Raising a lower bound a few operators at a time: 4 electrons in 4 orbitals of [CH₂=CHCH₂···H···H]⁺ with H1 1.79 Å from C2 and 0.82 Å from H10

The reacting complex [CH₂=CHCH₂···H···H]⁺, with H1 1.79 Å from C2 and 0.82 Å from H10, in a straight line. Bond lengths in Å: C2–C3 1.49; C3–C4 1.32. We keep 4 electrons in 4 localized RHF/6-31G orbitals, and freeze the other 20. Filled in the mean field: 1 = σ(H1–H10), 2 = π(C2–C3–C4). Empty: 3 = π*(C3–C4), 4 = σ*(H1–H10).

Let a_p and b_p remove an up and a down electron from orbital p, and E_pq = a_p†a_q + b_p†b_q. Then H = Σ h_pq E_pq + ½ Σ (pq|rs) (E_pq E_rs − δ_qr E_ps) is defined by these rounded integrals, with h_pq = h_qp and (pq|rs) = (qp|rs) = (rs|pq). Any others are set to zero. That can drop small repulsion integrals. With that and the rounding, this H is only a model of the active space. Energies are in millihartree.
h11 = −1760, h22 = −1424, h33 = −1039, h44 = −1063, h12 = −30, h13 = 10, h14 = −74, h23 = −82, h24 = −20, h34 = −3
(11|11) = 605, (11|22) = 180, (11|33) = 154, (11|44) = 605, (22|22) = 425, (22|33) = 429, (22|44) = 172, (33|33) = 511, (33|44) = 147, (44|44) = 655
(12|12) = 5, (13|13) = 2, (14|14) = 163, (23|23) = 116, (24|24) = 5, (34|34) = 2
(11|12) = −7, (11|13) = −21, (11|14) = 27, (11|23) = 26, (11|24) = 29, (11|34) = 5, (22|12) = 2, (22|13) = 9, (22|14) = 23, (22|23) = 32, (22|24) = −23, (22|34) = −10, (33|12) = −6, (33|13) = 14, (33|14) = 17, (33|23) = −38, (33|24) = −24, (33|34) = −6, (44|12) = −11, (44|13) = −22, (44|14) = −13, (44|23) = 24, (44|24) = 34, (44|34) = 8
(12|14) = 15, (12|23) = 6, (13|14) = 3, (13|23) = −7, (13|24) = −2, (14|23) = 5, (14|24) = −8, (14|34) = −9, (23|24) = −3, (23|34) = −9, (24|34) = 2

E₀ is the lowest energy of this finite-basis H for 4 electrons with total spin 0. ⟨H⟩ is linear in the moments γ_pq = ⟨E_pq⟩ and Γ(pq|rs) = ⟨E_pq E_rs⟩ − δ_qr γ_ps, the spin-free one- and two-electron reduced density matrices (RDMs). As H is real, we can take the state to be real, with γ_pq = γ_qp and Γ(pq|rs) = Γ(rs|pq) = Γ(qp|sr). Minimizing ⟨H⟩ over all values of the moments that meet a chosen set of necessary conditions is a semidefinite program, and gives a lower bound (the variational 2-RDM method, or bootstrap).

Our operators are the excitations E_pq, the triplet excitations M_pq = √6 b_p†a_q, the singlet pairs S_pq = b_q a_p + b_p a_q, the triplet pairs T_pq = √6 a_q a_p, the hole pairs S† and T†, and c_p = √2 a_p and c†. The square roots only clear fractions. Averaging a state over all directions of its spin leaves γ and Γ unchanged, so we always do so, for trial states too. Then γ and Γ determine the averages of our operators' products. Normal ordering gives
⟨E_pq†E_rs⟩ = δ_pr γ_qs + Γ(qp|rs)
⟨M_pq†M_rs⟩ = 3δ_pr γ_qs − Γ(qp|rs) − 2Γ(qs|rp)
⟨S_pq†S_rs⟩ = Γ(pr|qs) + Γ(ps|qr)

The N-representability conditions that we impose are:
- Sum rules, two for the number of electrons and one for the total spin: Σ γ_pp = 4, Σ_r Γ(pq|rr) = 3γ_pq and Σ_r Γ(pr|rq) = 0.
- Box bounds: 0 ≤ γ_pp ≤ 2, 0 ≤ Γ(pp|qq) ≤ 4, and any other γ is within ±1 and Γ within ±2.
- ⟨A†A⟩ ≥ 0 for each single operator A above.
- The square O†O has ⟨O†O⟩ ≥ 0 for every real combination O of the operators in a chosen basis, so that their moment matrix ⟨A†B⟩ is positive semidefinite. It has a block for each type of operator, and the constant 1 counts as type E. Complete blocks give the P (S, T), Q (S†, T†) and G (E, M) conditions.

This H is small enough to diagonalize, so we do that first. To make a trial state, we take the main kets of the exact lowest state, and optimize and round their amplitudes. This trial state, which we don't normalize, gives an upper bound. In its kets, pq creates the singlet pair a_p†b_q† + a_q†b_p†, and pp creates a_p†b_p†.
ψ = 200|11 22⟩ − 31|11 33⟩ − 23|22 44⟩ − 5|11 23⟩ + 3|33 44⟩ − 2|12 33⟩ − 2|12 44⟩
Its energy is U ≈ −4664.976, and its correlation energy, counted from its first ket, is 37. The orbitals hold 1.97, 1.95, 0.05 and 0.03 electrons. By the gap we mean U minus the lower bound, and by a gain or loss a rise or fall of the lower bound. We also solve with complete blocks beforehand, and use that bound and E₀ to judge our progress and decide when to stop.

We start with the operators that act on a single orbital:
Complete blocks: c, c†
Block E: 1, E11, E22, E33, E44
Block M: M11, M22, M33, M44
Block S: S11, S22, S33, S44
Block S†: S11†, S22†, S33†, S44†
The bound is then −6561.

At each step we look for single operators or small groups that would rule out the current minimizer, and shortlist them, mainly by cheap estimates that use ψ. We try each candidate by solving again, and keep the one that raises the bound most per operator. Those that we show or work through are picked afterwards: the winner, and a sample that favours large gains and violations. Choices are made before rounding, and ties or very near ties are broken arbitrarily. Gains, losses and computed bounds follow from the rounded gaps, so a very small gain or loss shows as zero. Moments, matrix entries, weights and other diagnostics are each rounded from unrounded values, so they can disagree in the last digits, or show as zero when small. Numbers are computed in floating point unless they are called proved. Proved bounds are rounded outwards, and the windows between them come from the printed numbers, as do percentages. By the minimizer we mean the optimal moments, taken near their analytic centre if they aren't unique.

The dual solution is a certificate: it writes ⟨H⟩ as the bound plus nonnegative terms, such as weighted squares. A term's slack is its value in ψ, so the slacks add up to the gap and show where the bound, or ψ, falls short. In a tight certificate, an operator's square can therefore have a large weight only if the operator nearly annihilates ψ. A certificate's split into squares isn't unique, so squares that we quote in different places can come from different splits.

Step 1. The gap is 1896. We try 43 candidates, and show 8.
Terms with most slack, taking at most one from each block: 130(2 − Γ(23|33)) has 259; 72(2 − Γ(14|44)) has 144.
(a) The minimizer has Γ(22|24) = 2 (0.00 in ψ; coefficient −46 in ⟨H⟩, counting every term with this moment), γ22 = 1.95, γ24 = 0, γ44 = 0.03, Γ(22|22) = 1.95, Γ(22|44) = 0.06 and Γ(24|42) = −0.03. For O = M22 + M24,
⟨O†O⟩ = [3γ22 − 3Γ(22|22)] + [3γ44 − 2Γ(22|44) − Γ(24|42)] + 2[3γ24 − 3Γ(22|24)] = 0.00 + 0.00 − 12.00 = −12.00, against less than 0.1 in ψ.
Adding M24 would constrain Γ(22|24), Γ(24|33), Γ(24|44), Γ(11|24) and 2 more, whose box-bound terms have slack 124 + 118 + 104 + 94 + 96 = 536. It gains 372.
(b) The minimizer has Γ(24|33) = 2 (0.00 in ψ; coefficient −48 in ⟨H⟩) and Γ(24|44) = −2 (0.00 in ψ; coefficient 68 in ⟨H⟩). For A = E33, B = E42 and C = E44,
⟨A†A⟩ = γ33 + Γ(33|33) = 0.10
⟨A†B⟩ = Γ(24|33) = 2, ⟨B†B⟩ = γ22 + Γ(24|42) = 1.92
⟨A†C⟩ = Γ(33|44) = 0, ⟨B†C⟩ = γ24 + Γ(24|44) = −2, ⟨C†C⟩ = γ44 + Γ(44|44) = 0.06
So O = A − B − C has ⟨O†O⟩ = −5.9, against 2.1 in ψ.
Adding E42 would constrain Γ(22|24), Γ(24|33), Γ(24|44) and Γ(11|24), whose box-bound terms have slack 124 + 118 + 104 + 94 = 440. It gains 405.
(c) The minimizer has Γ(24|44) = −2 (0.00 in ψ; coefficient 68 in ⟨H⟩) and Γ(44|44) = 0.03. For O = E24 + E44,
⟨O†O⟩ = [γ44 + Γ(24|42)] + [γ44 + Γ(44|44)] + 2Γ(24|44) = 0.00 + 0.06 − 4.00 = −3.94, against 0.05 in ψ.
Adding E24 would constrain Γ(22|24), Γ(24|33), Γ(24|44) and Γ(11|24), whose box-bound terms have slack 124 + 118 + 104 + 94 = 440. It gains 439.
Gains from other candidates: M14 → 162; M42 → 357; M43 → 92; S24 → 317; S24† → 324.
We keep E24, which moves an electron from σ*(H1–H10) to π(C2–C3–C4). Since E24 takes an electron from the nearly empty σ*(H1–H10), it nearly annihilates ψ, and its square averages to only 0.0006 there. The new certificate has E24 in the square of E22 + 0.79 E33 − 0.37 E24 − 2.02 + …, with weight 182.

Step 2. The gap is 1457. We try 41 candidates, and show 11.
(a) The minimizer has Γ(23|42) = 2 (0.00 in ψ; coefficient −6 in ⟨H⟩), γ33 = 0.05, γ34 = 0, γ44 = 0.03, Γ(23|32) = 0 and Γ(24|42) = −0.01. For O = E23 − E24,
⟨O†O⟩ = [γ33 + Γ(23|32)] + [γ44 + Γ(24|42)] − 2[γ34 + Γ(23|42)] = 0.05 + 0.02 − 4.00 = −3.93, against 0.05 in ψ.
Adding E23 would constrain Γ(23|33), Γ(22|23), Γ(23|42) and Γ(23|44), whose box-bound terms have slack 259 + 20 + 14 + 8 = 301. It gains 295.
(b) The minimizer has Γ(12|23) = −2 (0.00 in ψ; coefficient 12 in ⟨H⟩), Γ(13|22) = −2 (0.00 in ψ; coefficient 18 in ⟨H⟩), γ22 = 1.95, Γ(11|33) = 0.06, Γ(13|31) = −0.03 and Γ(22|22) = 1.95. For O = M13 − M22,
⟨O†O⟩ = [3γ33 − 2Γ(11|33) − Γ(13|31)] + [3γ22 − 3Γ(22|22)] + 2[2Γ(12|23) + Γ(13|22)] = 0.06 + 0.00 − 12.00 = −11.94, against less than 0.1 in ψ.
Adding M13 would constrain Γ(13|33), Γ(13|44), Γ(11|13), Γ(13|22) and 2 more, whose box-bound terms have slack 78 + 70 + 62 + 54 + 60 = 324. It gains 230.
(c) The minimizer has Γ(24|34) = −2 (0.00 in ψ; coefficient 4 in ⟨H⟩), Γ(22|33) = 0 and Γ(44|44) = 0.03. For O = S23 + S44,
⟨O†O⟩ = [Γ(22|33) + Γ(23|32)] + 2Γ(44|44) + 4Γ(24|34) = 0.00 + 0.06 − 8.00 = −7.94, against 0.06 in ψ.
Adding S23 would constrain Γ(23|33), Γ(22|23) and Γ(24|34), whose box-bound terms have slack 259 + 20 + 8 = 287. It gains 287.
Gains from other candidates: E12 → 103; E12, E14 and E23 → 724; E31 → 255; M12 → 90; M23 → 285; M34 → 92; S13 → 198; S13† → 199.
We keep E23, which moves an electron from π*(C3–C4) to π(C2–C3–C4). Since E23 takes an electron from the nearly empty π*(C3–C4), it nearly annihilates ψ, and its square averages to only 0.049 there. The new certificate has E23 in the square of E23 − 0.67 E33 + 0.06 E22 − 0.1 + …, with weight 96, and its cross terms with E23 supply 12 of the coefficient 64 of Γ(22|23) in ⟨H⟩.

Step 3. The gap is 1162. We try 39 candidates.
Terms with most slack: 72(2 − Γ(14|44)) has 144; 48(2 − Γ(23|34)) has 96; 38(2 + Γ(13|33)) has 76.
The off-diagonal moments that lower the minimizer's energy most, relative to ψ, are Γ(11|14) = −2 (0.00 in ψ; coefficient 54 in ⟨H⟩), Γ(13|44) = 2 (0.00 in ψ; coefficient −44 in ⟨H⟩), Γ(11|13) = 2 (0.00 in ψ; coefficient −42 in ⟨H⟩) and Γ(14|22) = −1.52 (0.00 in ψ; coefficient 46 in ⟨H⟩).
As a check, we then solve for each operator not yet in block E, with these gains: E12 → 129; E13 → 292; E14 → 224; E21 → 161; E31 → 284; E32 → 28; E34 → 159; E41 → 174; E42 → 13; E43 → 209.
And for each not yet in block M: M12 → 88; M13 → 230; M14 → 161; M21 → 89; M23 → 25; M24 → 97; M31 → 222; M32 → 9; M34 → 107; M41 → 135; M42 → 91; M43 → 108.
And for each not yet in block S: S12 → 93; S13 → 194; S14 → 160; S23 → 25; S24 → 92; S34 → 79.
And for each not yet in block S†: S12† → 139; S13† → 199; S14† → 139; S23† → 24; S24† → 93; S34† → 56.
The best of these is also the best of our candidates. We keep E13, which moves an electron from π*(C3–C4) to σ(H1–H10). The new certificate has E13 in the square of E33 + 0.96 E22 + 0.2 E13 − 0.17 E23 − 1.91 + …, with weight 173, and its cross terms with E13 supply −12 of the coefficient −14 of Γ(13|32) in ⟨H⟩.

In tables, O combines the new operators, and perhaps some already in the basis, so that its square has a negative average at the minimizer.

Step 4. The gap is 870. We try 40 candidates, and show 11.
Slack in each block or other part of the certificate, leaving out any that rounds to zero: box bounds 844, single operators 1, E 9, S 8, S† 4, c† 4.
Terms with most slack: 72(2 − Γ(14|44)) has 144; 48(2 − Γ(23|34)) has 96.
Off the diagonal, the energy is lowered most by Γ(11|14) = −2 (0.00 in ψ; coefficient 54 in ⟨H⟩), Γ(14|22) = −1.61 (0.00 in ψ; coefficient 46 in ⟨H⟩), Γ(12|14) = −2 (0.00 in ψ; coefficient 30 in ⟨H⟩) and Γ(12|41) = −1.98 (0.00 in ψ; coefficient 30 in ⟨H⟩).
The minimizer has Γ(14|42) = 2 (0.00 in ψ; coefficient −16 in ⟨H⟩) and Γ(14|34) = 2 (0.00 in ψ; coefficient −18 in ⟨H⟩). For A = E14, B = E24, C = E34 and D = E43,
⟨A†A⟩ = γ44 + Γ(14|41) = 0.04
⟨A†B⟩ = Γ(14|42) = 2, ⟨B†B⟩ = γ44 + Γ(24|42) = 0.04
⟨A†C⟩ = Γ(14|43) = 2, ⟨B†C⟩ = Γ(24|43) = −2, ⟨C†C⟩ = γ44 + Γ(34|43) = 0
⟨A†D⟩ = Γ(14|34) = 2, ⟨B†D⟩ = Γ(24|34) = −2, ⟨C†D⟩ = Γ(34|34) = 0.00, ⟨D†D⟩ = γ33 + Γ(34|43) = 0.16
So O = A − B − 0.8C − 0.8D has ⟨O†O⟩ = −17, against 0.1 in ψ.
Adding E14, E34 and E43 would constrain Γ(14|44), Γ(23|34), Γ(14|43), Γ(22|34) and 11 more, whose box-bound terms have slack 144 + 96 + 51 + 36 + 256 = 583. They gain 581, and separately they gain 227, 160 and 208.
Other candidates:
add | O | ⟨O†O⟩ | in ψ | gain
E14 | E14 + 0.7 E23 − 0.7 E33 | −5.5 | 0.09 | 227
E21 | E21 + E23 | −3.8 | 0.10 | 141
E41 | E24 − E41 + E44 | −6.2 | 2.0 | 186
E43 | E43 + 0.7 E24 + 0.7 E44 | −5.4 | 0.07 | 208
M14 | M11 − M14 | −13 | 0.1 | 161
M34 | M34 − M44 | −12 | 0.1 | 107
S14 | S14 − S44 | −7.9 | 0.05 | 160
S24 | S24 − S33 | −7.6 | 0.12 | 92
S14† | S11† + S14† | −8.4 | 0.05 | 140
S23† | S23† + 0.6 S44† | −3.4 | 1.4 | 26
We keep E14, which moves an electron from σ*(H1–H10) to σ(H1–H10).

Step 5. The gap is 643. We try 39 candidates, and show 13.
Slack by part: box bounds 612, single operators 1, E 13, S 7, S† 7, c† 3.
Terms with most slack: 46(2 − Γ(23|34)) has 92; 30(2 + Γ(12|14)) has 60.
(a) The minimizer has Γ(14|34) = 2 (0.00 in ψ; coefficient −18 in ⟨H⟩), Γ(34|44) = −2 (0.00 in ψ; coefficient 16 in ⟨H⟩), γ33 = 0.21, γ34 = 0, γ44 = 0.06, Γ(14|41) = 0, Γ(14|44) = 0.08, Γ(34|43) = −0.06 and Γ(44|44) = 0.06. For O = E43 − 0.7 E14 + 0.7 E44,
⟨O†O⟩ = [γ33 + Γ(34|43)] + 0.49[γ44 + Γ(14|41)] + 0.49[γ44 + Γ(44|44)] − 1.4Γ(14|34) + 1.4[γ34 + Γ(34|44)] − 0.98Γ(14|44) = 0.15 + 0.03 + 0.06 − 2.80 − 2.80 − 0.08 = −5.44, against 0.09 in ψ.
Adding E43 would constrain Γ(23|34), Γ(33|34), Γ(14|34), Γ(11|34) and 3 more, whose box-bound terms have slack 92 + 36 + 36 + 33 + 55 = 252. It gains 241.
(b) The minimizer has Γ(33|44) = 0.12. For O = M34 − M44,
⟨O†O⟩ = [3γ44 − 2Γ(33|44) − Γ(34|43)] + [3γ44 − 3Γ(44|44)] + 6Γ(34|44) = 0.00 + 0.00 − 12.00 = −12.00, against 0.1 in ψ.
Adding M34 would constrain Γ(33|34), Γ(11|34), Γ(22|34) and Γ(34|44), whose box-bound terms have slack 36 + 33 + 27 + 20 = 116. It gains 113.
Gains from other candidates: E32 → 77; E34 → 219; E41 → 66; M13 → 61; M23, M34 and M43 → 254; M43 → 111; S23 → 29; S24 → 92; S34 → 79; S12† → 97; T12, T23 and T34 → 132.
We keep E43, which moves an electron from π*(C3–C4) to σ*(H1–H10).

Step 6. The gap is 402. We try 36 candidates, and show 8.
Slack by part: box bounds 356, E 15, S 14, S† 12, c 2, c† 3.
Off the diagonal, the energy is lowered most by Γ(12|14) = −2 (0.00 in ψ; coefficient 30 in ⟨H⟩), Γ(23|23) = −0.74 (−0.30 in ψ; coefficient 116 in ⟨H⟩), Γ(12|44) = 2 (0.00 in ψ; coefficient −22 in ⟨H⟩) and γ23 = 0.19 (−0.04 in ψ; coefficient −164 in ⟨H⟩).
add | O | ⟨O†O⟩ | in ψ | gain
E12, E21, E32 | E23 + 0.9 E12 + 0.9 E21 + 0.8 E32 | −13 | 0.9 | 337
E21 | E21 + 0.7 E23 − 0.7 E44 | −5.4 | 0.09 | 178
E34 | E14 − E34 | −3.9 | 0.05 | 113
M12 | M12 − M22 | −12 | 0.1 | 58
M13 | M13 − M22 | −8.5 | 0.01 | 61
M21 | M22 − 0.9 M21 | −11 | 0.1 | 60
S24 | S24 − 0.9 S33 | −6.7 | 0.10 | 92
S12† | S12† + 0.9 S22† | −7.1 | 0.07 | 96
We keep E21, which moves an electron from σ(H1–H10) to π(C2–C3–C4). The new certificate has E21 in the square of E14 + E23 + 0.81 E21 − 1.11 + …, with weight 18, and its cross terms with E21 supply all of the coefficient 30 of Γ(12|14) in ⟨H⟩.

Step 7. The gap is 223.7. We try 36 candidates, and show 9.
Off the diagonal, the energy is lowered most by Γ(23|23) = −0.74 (−0.30 in ψ; coefficient 116 in ⟨H⟩), γ23 = 0.19 (−0.04 in ψ; coefficient −164 in ⟨H⟩), Γ(23|43) = 2 (0.00 in ψ; coefficient −18 in ⟨H⟩) and Γ(23|33) = 0.46 (0.01 in ψ; coefficient −76 in ⟨H⟩).
add | O | ⟨O†O⟩ | in ψ | gain
E32 | E14 + E32 − 0.9 E43 | −5.9 | 2.0 | 146.0
M13 | M33 − 0.8 M13 | −0.62 | 0.003 | 4.9
M23 | M11 + 0.9 M23 | −6.3 | 0.12 | 37.1
M23, M34 | M34 + 0.9 M23 | −10 | 0.2 | 72.9
M32 | M11 + 0.5 M32 | −2.7 | 1.5 | 11.5
S12 | S44 − 0.8 S12 | −5.2 | 1.2 | 59.9
S34 | S34 − 0.7 S22 | −3.9 | 1.9 | 31.7
S12† | S12† − 0.7 S33† | −3.9 | 1.9 | 55.8
S34† | S11† + 0.8 S34† | −5.2 | 1.3 | 24.8
We keep E32, which moves an electron from π(C2–C3–C4) to π*(C3–C4). To see why E23 and E32 go together, note that E23|11 33⟩ = E32|11 22⟩. These kets have amplitudes −31 and 200 in ψ, so they cancel in E23 + 0.15 E32. Its square averages to 0.0027 in ψ, against 0.049 for E23 alone. The new certificate has E32 in the square of E23 − 0.32 E33 + 0.28 E32 − 0.22 E43 + …, with weight 151, and its cross terms with E32 supply 83 of the coefficient 116 of Γ(23|23) in ⟨H⟩.

Step 8. The gap is 77.7. We try 34 candidates.
Terms with most slack: 16(2 − Γ(14|24)) has 32; 6.0(2 + Γ(13|14)) has 12.
Off the diagonal, the energy is lowered most by Γ(14|24) = 2 (0.02 in ψ; coefficient −16 in ⟨H⟩), Γ(13|14) = −2 (0.00 in ψ; coefficient 6 in ⟨H⟩) and Γ(23|23) = −0.40 (−0.30 in ψ; coefficient 116 in ⟨H⟩).
As a check, we then solve for each operator not yet in block E, with these gains: E12 → 12.8; E31 → 29.2; E34 → 10.7; E41 → 44.9; E42 → 45.8.
And for each not yet in block M: M12 → 1.2; M13 → 0.6; M14 → 3.6; M21 → 4.0; M23 → 9.2; M24 → 0.5; M31 → 0.1; M32 → 7.8; M34 → 1.1; M41 → 0.0; M42 → 0.2; M43 → 0.8.
And for each not yet in block S: S12 → 34.3; S13 → 0.8; S14 → 3.6; S23 → 1.5; S24 → 1.6; S34 → 12.0.
And for each not yet in block S†: S12† → 32.5; S13† → 0.4; S14† → 3.6; S23† → 2.1; S24† → 2.0; S34† → 12.0.
The best of these is also the best of our candidates. We keep E42, which moves an electron from π(C2–C3–C4) to σ*(H1–H10).

Step 9. The gap is 31.9. We try 34 candidates.
Terms with most slack: 6.0(2 + Γ(13|14)) has 12; the square of E23 + 0.41 E14 − 0.38 E13 − 0.45 + … with weight 81 has 8.
Off the diagonal, the energy is lowered most by Γ(23|23) = −0.41 (−0.30 in ψ; coefficient 116 in ⟨H⟩), Γ(13|14) = −2 (0.00 in ψ; coefficient 6 in ⟨H⟩) and Γ(14|14) = −0.29 (−0.23 in ψ; coefficient 163 in ⟨H⟩).
As a check, we then solve for each operator not yet in block E, with these gains: E12 → 5.2; E31 → 14.1; E34 → 3.1; E41 → 17.4.
And for each not yet in block M: M12 → 1.5; M13 → 0.5; M14 → 1.8; M21 → 4.1; M23 → 1.6; M24 → 0.8; M31 → 0.1; M32 → 0.0; M34 → 0.9; M41 → 0.0; M42 → 0.2; M43 → 0.7.
And for each not yet in block S: S12 → 4.1; S13 → 0.6; S14 → 2.1; S23 → 1.9; S24 → 1.9; S34 → 12.2.
And for each not yet in block S†: S12† → 2.6; S13† → 0.3; S14† → 1.8; S23† → 2.5; S24† → 1.5; S34† → 12.0.
The best of these is also the best of our candidates. We keep E41, which moves an electron from σ(H1–H10) to σ*(H1–H10). Note that E14|22 44⟩ = E41|11 22⟩. These kets have amplitudes −23 and 200 in ψ, so they cancel in E14 + 0.12 E41. Its square averages to 0.00030 in ψ, against 0.026 for E14 alone. The new certificate has E41 in the square of E14 + 0.13 E41 − 0.1 E44 + 0.06 E13 + …, with weight 374, and its cross terms with E41 supply all of the coefficient 6 of Γ(13|14) in ⟨H⟩.

If a square averages to −v at the minimizer, forcing it up to zero should raise the bound by about kv²/2, where k is its stiffness. A new operator often gains more than that, since it allows other squares too. One extra solve gives the stiffness of every square: 1/k = gᵀ(∇²Φ)⁻¹g, where g is the gradient of that average with respect to the independent moments, and Φ = −μ Σ log det is the interior-point solver's barrier, summed over the blocks and scalar inequalities, at the central path's point with μ = gap/200. These estimates can be a poor guide, so we leave them out at steps where box bounds account for much of the gap.

Step 10. The gap is 14.48. We try 32 candidates, and show 11.
Slack by part: single operators 0.4, E 11.9, M 0.1, S 0.5, c† 1.6.
(a) The minimizer has Γ(12|32) = −0.20 (0.00 in ψ; coefficient 12 in ⟨H⟩), γ22 = 1.91, γ33 = 0.09, Γ(12|21) = −1.91 and Γ(23|32) = 0.01. For O = E12 + 0.8 E23,
⟨O†O⟩ = [γ22 + Γ(12|21)] + 0.64[γ33 + Γ(23|32)] + 1.6Γ(12|32) = 0.00 + 0.06 − 0.32 = −0.26, against 0.058 in ψ.
Adding E12 would give the enlarged matrix the lowest eigenvalue −0.23, whose eigenvector's square has stiffness 3.5, which suggests a gain of 0.09. It gains 6.02.
(b) The minimizer has Γ(23|43) = 0.25 (0.00 in ψ; coefficient −18 in ⟨H⟩), Γ(22|44) = 0.01, Γ(24|42) = 0.00 and Γ(33|33) = 0.08. For O = S24 − 0.9 S33,
⟨O†O⟩ = [Γ(22|44) + Γ(24|42)] + 1.62Γ(33|33) − 3.6Γ(23|43) = 0.01 + 0.13 − 0.90 = −0.76, against 0.10 in ψ.
Adding S24 would give eigenvalue −0.51 and stiffness 21, so we expect 2.7. It gains 2.15.
Gains from other candidates: E34 → 3.66; M21 → 3.54; M23 → 1.57; M24 → 0.70; M34 → 0.71; M43 → 0.45; S13† → 0.89; S24† → 1.72; S34† → 0.32.
We keep E12, which moves an electron from π(C2–C3–C4) to σ(H1–H10). The new certificate has E12 in the square of E22 + 0.95 E33 + 0.42 E12 + 0.06 E23 − 2 + …, with weight 124, and its cross terms with E12 supply 6.5 of the coefficient 12 of Γ(12|32) in ⟨H⟩.

Step 11. The gap is 8.46. We try 31 candidates, and show 9.
Off the diagonal, the energy is lowered most by Γ(23|23) = −0.35 (−0.30 in ψ; coefficient 116 in ⟨H⟩), Γ(23|43) = 0.27 (0.00 in ψ; coefficient −18 in ⟨H⟩), Γ(23|33) = 0.035 (0.007 in ψ; coefficient −76 in ⟨H⟩) and γ23 = −0.029 (−0.041 in ψ; coefficient −164 in ⟨H⟩).
add | lowest eigenvector of the enlarged matrix | eigenvalue −v | eigenvector's square in ψ | k | kv²/2 | gain
E34 | 0.7 E34 − 0.7 E23 − 0.09 E32 − 0.07 E14 + … | −0.25 | 0.014 | 10 | 0.31 | 3.76
M12 | 0.7 M12 + 0.5 M11 − 0.5 M33 − 0.2 M44 + … | −0.042 | 0.042 | 140 | 0.12 | 0.15
M23, M34 | 0.7 M34 + 0.7 M23 − 0.1 M22 + 0.1 M33 + … | −0.73 | 0.095 | 17 | 4.5 | 3.83
M32, M43 | 0.7 M43 + 0.6 M33 − 0.4 M44 − 0.3 M22 + … | −0.14 | 0.12 | 87 | 0.85 | 0.79
S24 | 0.7 S24 − 0.7 S33 − 0.1 S22 − 0.04 S44 + … | −0.53 | 0.014 | 32 | 4.5 | 2.27
S12† | 0.7 S12† − 0.6 S22† − 0.4 S11† − 0.2 S33† + … | −0.066 | 0.012 | 140 | 0.30 | 0.43
S14† | 0.7 S14† + 0.6 S22† + 0.4 S11† + 0.1 S33† + … | −0.017 | 0.0009 | 0.26 | <0.01 | 0.25
S23† | 0.7 S22† + 0.7 S23† + 0.2 S11† + 0.1 S33† + … | −0.044 | 0.0007 | 1400 | 1.4 | 1.46
T13†, T14† | 0.8 T14† + 0.6 T13† | −0.019 | 0.025 | 790 | 0.14 | 0.26
We keep E34, which moves an electron from σ*(H1–H10) to π*(C3–C4). The new certificate has E34 in the square of E22 + 0.93 E33 − 0.75 E34 + 0.34 E23 − 1.98 + …, with weight 26, and its cross terms with E34 supply −14 of the coefficient −18 of Γ(23|43) in ⟨H⟩.

Step 12. The gap is 4.70. We try 31 candidates, and show 11.
Terms with most slack: the square of E33 − 0.91 E23 + 0.9 E13 − 1.65 + … with weight 46 has 1.5.
(a) The minimizer has Γ(13|23) = 0.188 (0.02 in ψ; coefficient −14 in ⟨H⟩), Γ(11|22) = 3.88, Γ(12|21) = −1.94, Γ(12|22) = 0.02, Γ(22|22) = 1.94, Γ(23|23) = −0.313 and Γ(33|33) = 0.051. For O = S33 − 0.2 S12 + 0.2 S22,
⟨O†O⟩ = 2Γ(33|33) + 0.04[Γ(11|22) + Γ(12|21)] + 0.08Γ(22|22) − 0.8Γ(13|23) + 0.8Γ(23|23) − 0.16Γ(12|22) = 0.102 + 0.078 + 0.155 − 0.150 − 0.250 − 0.003 = −0.068, against 0.070 in ψ.
Adding S12 would give eigenvalue −0.073 and stiffness 220, so we expect 0.59. It gains 1.06.
(b) The minimizer has Γ(13|23) = 0.19 (0.02 in ψ; coefficient −14 in ⟨H⟩) and Γ(23|33) = 0.027 (0.007 in ψ; coefficient −76 in ⟨H⟩). For A = E23, B = E33, C = E32 and D = E31,
⟨A†A⟩ = γ33 + Γ(23|32) = 0.060
⟨A†B⟩ = Γ(23|33) = 0.027, ⟨B†B⟩ = γ33 + Γ(33|33) = 0.11
⟨A†C⟩ = Γ(23|23) = −0.313, ⟨B†C⟩ = γ23 + Γ(23|33) = 0.000, ⟨C†C⟩ = γ22 + Γ(23|32) = 1.95
⟨A†D⟩ = Γ(13|23) = 0.188, ⟨B†D⟩ = γ13 + Γ(13|33) = −0.04, ⟨C†D⟩ = γ12 + Γ(13|32) = −0.02, ⟨D†D⟩ = γ11 + Γ(13|31) = 1.94
So O = A − 0.3B + 0.2C − 0.1D has ⟨O†O⟩ = −0.013, against 0.030 in ψ.
Adding E31 would give eigenvalue −0.025 and stiffness 5500, so we expect 1.7. It gains 1.94.
Gains from other candidates: M12 → 0.26; M21 → 0.16; M23 → 0.94; M23, M31 and M32 → 2.19; M43 → 0.04; S12† → 0.75; S13† → 0.01; S14† → 0.23; S23† → 1.13.
We keep E31, which moves an electron from σ(H1–H10) to π*(C3–C4).

Step 13. The gap is 2.757. We try 29 candidates, and show 7.
Terms with most slack: the square of E23 − 0.21 E33 + 0.16 E32 − 0.1 + … with weight 208 has 1.3.
(a) The minimizer has γ23 = −0.024 (−0.041 in ψ; coefficient −164 in ⟨H⟩), γ22 = 1.943, γ33 = 0.057, Γ(22|22) = 1.938, Γ(22|23) = −0.051, Γ(22|33) = 0.006, Γ(23|23) = −0.32 and Γ(23|32) = 0.005. For O = M23 − 0.9 M22 − 0.1 M32,
⟨O†O⟩ = [3γ33 − 2Γ(22|33) − Γ(23|32)] + 0.81[3γ22 − 3Γ(22|22)] + 0.01[3γ22 − 2Γ(22|33) − Γ(23|32)] − 1.8[3γ23 − 3Γ(22|23)] + 0.6Γ(23|23) − 0.54Γ(22|23) = 0.154 + 0.012 + 0.058 − 0.146 − 0.192 + 0.028 = −0.086, against 0.0077 in ψ.
Adding M23 and M32 would give eigenvalue −0.068 and stiffness 450, so we expect 1.0. They gain 1.069, and separately they gain 0.604 and 0.000.
(b) The minimizer has Γ(23|33) = 0.027 (0.007 in ψ; coefficient −76 in ⟨H⟩) and Γ(33|33) = 0.052. For O = S33 − 0.9 S23 + 0.1 S22,
⟨O†O⟩ = 2Γ(33|33) + 0.81[Γ(22|33) + Γ(23|32)] + 0.02Γ(22|22) − 3.6Γ(23|33) + 0.4Γ(23|23) − 0.36Γ(22|23) = 0.104 + 0.009 + 0.039 − 0.097 − 0.128 + 0.018 = −0.055, against 0.0050 in ψ.
Adding S23 would give eigenvalue −0.044 and stiffness 410, so we expect 0.40. It gains 1.068.
Gains from other candidates: M23 → 0.604; S14 → 0.202; S12† → 0.039; S23† → 1.020; S24† → 0.007.
We keep S23, which takes a singlet pair from π(C2–C3–C4) and π*(C3–C4). The new certificate has S23 in the square of S33 − 0.44 S23 + 0.15 S22 − 0.03 S44 + …, with weight 66, and its cross terms with S23 supply 3.7 of the coefficient 4 of Γ(24|34) in ⟨H⟩.

Step 14. The gap is 1.689. We try 29 candidates, and show 11.
Slack by part: E 1.43, M 0.07, S 0.18, S† 0.01.
(a) The minimizer has Γ(14|44) = 0.0056 (0.000 in ψ; coefficient −26 in ⟨H⟩), Γ(11|11) = 1.97, Γ(11|14) = −0.008, Γ(11|44) = 0.001, Γ(14|14) = −0.232, Γ(14|41) = 0.001 and Γ(44|44) = 0.0275. For O = S44 − 0.9 S14 + 0.1 S11,
⟨O†O⟩ = 2Γ(44|44) + 0.81[Γ(11|44) + Γ(14|41)] + 0.02Γ(11|11) − 3.6Γ(14|44) + 0.4Γ(14|14) − 0.36Γ(11|14) = 0.0550 + 0.0016 + 0.0394 − 0.0202 − 0.0928 + 0.0029 = −0.0141, against 0.0018 in ψ.
Adding S14 would give eigenvalue −0.011 and stiffness 1500, so we expect 0.091. It gains 0.198.
(b) The minimizer has Γ(34|43) = −0.018 (0.000 in ψ; coefficient 2 in ⟨H⟩) and Γ(13|34) = −0.011 (0.000 in ψ; coefficient 0 in ⟨H⟩). For A = M14, B = M33, C = M44 and D = M41,
⟨A†A⟩ = 3γ44 − 2Γ(11|44) − Γ(14|41) = 0.082
⟨A†B⟩ = −2Γ(13|34) − Γ(14|33) = 0.019, ⟨B†B⟩ = 3γ33 − 3Γ(33|33) = 0.007
⟨A†C⟩ = −3Γ(14|44) = −0.017, ⟨B†C⟩ = −Γ(33|44) − 2Γ(34|43) = 0.002, ⟨C†C⟩ = 3γ44 − 3Γ(44|44) = 0.002
⟨A†D⟩ = −3Γ(14|14) = 0.70, ⟨B†D⟩ = −2Γ(13|34) − Γ(14|33) = 0.02, ⟨C†D⟩ = 3γ14 − 3Γ(14|44) = −0.02, ⟨D†D⟩ = 3γ11 − 2Γ(11|44) − Γ(14|41) = 5.91
So O = A − 0.7B + 0.7C − 0.1D has ⟨O†O⟩ = −0.041, against 0.0037 in ψ.
Adding M14 and M41 would give eigenvalue −0.028 and stiffness 430, so we expect 0.17. They gain 0.298, and separately they gain 0.043 and 0.001.
Gains from other candidates: M13 → 0.076; M14, M23 and M41 → 0.346; M24 → 0.033; M34 → 0.043; S12 → 0.194; S12, S13 and S34 → 0.368; S24 → 0.058; S14† → 0.180; S24† → 0.031.
We keep S14, which takes a singlet pair from σ(H1–H10) and σ*(H1–H10). The new certificate has S14 in the square of S44 − 0.19 S14 + 0.12 S11 + …, with weight 114.

Step 15. The gap is 1.491. We try 28 candidates, and show 13.
(a) The minimizer has Γ(24|44) = −0.017 (0.000 in ψ; coefficient 68 in ⟨H⟩), γ44 = 0.027, Γ(22|44) = 0.009, Γ(24|42) = 0.00 and Γ(44|44) = 0.027. For O = M44 − 0.5 M24,
⟨O†O⟩ = [3γ44 − 3Γ(44|44)] + 0.25[3γ44 − 2Γ(22|44) − Γ(24|42)] + 3Γ(24|44) = 0.000 + 0.016 − 0.051 = −0.035, against 0.0005 in ψ.
Adding M24 would give eigenvalue −0.046 and stiffness 51, so we expect 0.054. It gains 0.082.
(b) The minimizer has Γ(13|23) = 0.045 (0.019 in ψ; coefficient −14 in ⟨H⟩), Γ(23|23) = −0.3058 (−0.302 in ψ; coefficient 116 in ⟨H⟩), Γ(11|22) = 3.89, Γ(12|21) = −1.95, Γ(12|22) = 0.00, Γ(22|22) = 1.948 and Γ(33|33) = 0.0483. For O = S33 + 0.16 S22 − 0.05 S12,
⟨O†O⟩ = 2Γ(33|33) + 0.0512Γ(22|22) + 0.0025[Γ(11|22) + Γ(12|21)] + 0.64Γ(23|23) − 0.2Γ(13|23) − 0.032Γ(12|22) = 0.0966 + 0.0997 + 0.0049 − 0.1957 − 0.0090 + 0.0000 = −0.0035, against 0.0019 in ψ.
Adding S12 would give eigenvalue −0.0059 and stiffness 5100, so we expect 0.089. It gains 0.176.
Gains from other candidates: M12, M14 and M41 → 0.181; M13 → 0.077; M21 → 0.012; M43 → 0.012; S13 → 0.087; S24 → 0.092; S13† → 0.067; S14† → 0.009; S23† → 0.030; S24† → 0.066; T14 and T34 → 0.022.
We keep S12, which takes a singlet pair from σ(H1–H10) and π(C2–C3–C4).

Steps 16 and 17, showing only what we keep:
step | gap | add | O | ⟨O†O⟩ | in ψ | gain
16 | 1.315 | S13 | S33 + 0.7 S13 + 0.16 S22 | −0.040 | 0.023 | 0.146
17 | 1.169 | M14, M23, M32, M41 | M14 − M23 + 0.2 M32 − 0.2 M41 | −0.24 | 0.057 | 0.381

With 20 operators added, the bound is −4665.764 and the gap is 0.788. We stop here to keep the program small.

To judge what completing one block would gain, we can add up kv²/2 over the negative eigenvectors that it would have at the last minimizer:
block | lowest eigenvalue | Σ kv²/2 | gain
M | −0.039 | 0.10 | 0.344
S | −0.019 | 0.043 | 0.116
S† | −0.036 | 0.56 | 0.208
T | −0.0041 | 0.015 | 0.134
T† | −0.0041 | 0.015 | 0.134
Completing every block, which gives all of P, Q and G, would leave a gap of 0.346. Adding the T1 and T2 conditions as well, ⟨O†O + OO†⟩ ≥ 0 for every cubic O, would leave 0.263.

The sum-of-squares certificate for the conditions that we chose, rounded to rational numbers and verified in exact arithmetic, proves E₀ ≥ −4665.764. These are some of its main squares:
weight | operator | slack
478 | E22 + 0.98 E33 + 0.11 E12 − 2 + … | 0.12
387 | E14 + 0.12 E41 + 0.04 E21 − 0.03 E24 + … | 0.19
200 | E23 + 0.16 E32 − 0.06 E33 + 0.05 + … | 0.11
80 | S44 + 0.18 S14 + 0.12 S11 + … | 0.02
56 | S33 − 0.49 S23 + 0.14 S22 + 0.05 S13 + … | 0.01
49 | M14 − 0.35 M11 − 0.11 M41 + … | 0.07
The sum E22 + E33 counts the electrons in π(C2–C3–C4) and π*(C3–C4) together, and that number fluctuates much less than its parts: its variance is 0.00038 in ψ, against 0.093 for E22 alone.

With the trial state, we have proved −4665.764 ≤ E₀ ≤ −4664.975, a window of 0.789, or 2.1% of ψ's correlation energy. Our earlier diagonalization gave E₀ ≈ −4665.238, so the lower bound is off by 0.526 and the upper by 0.263.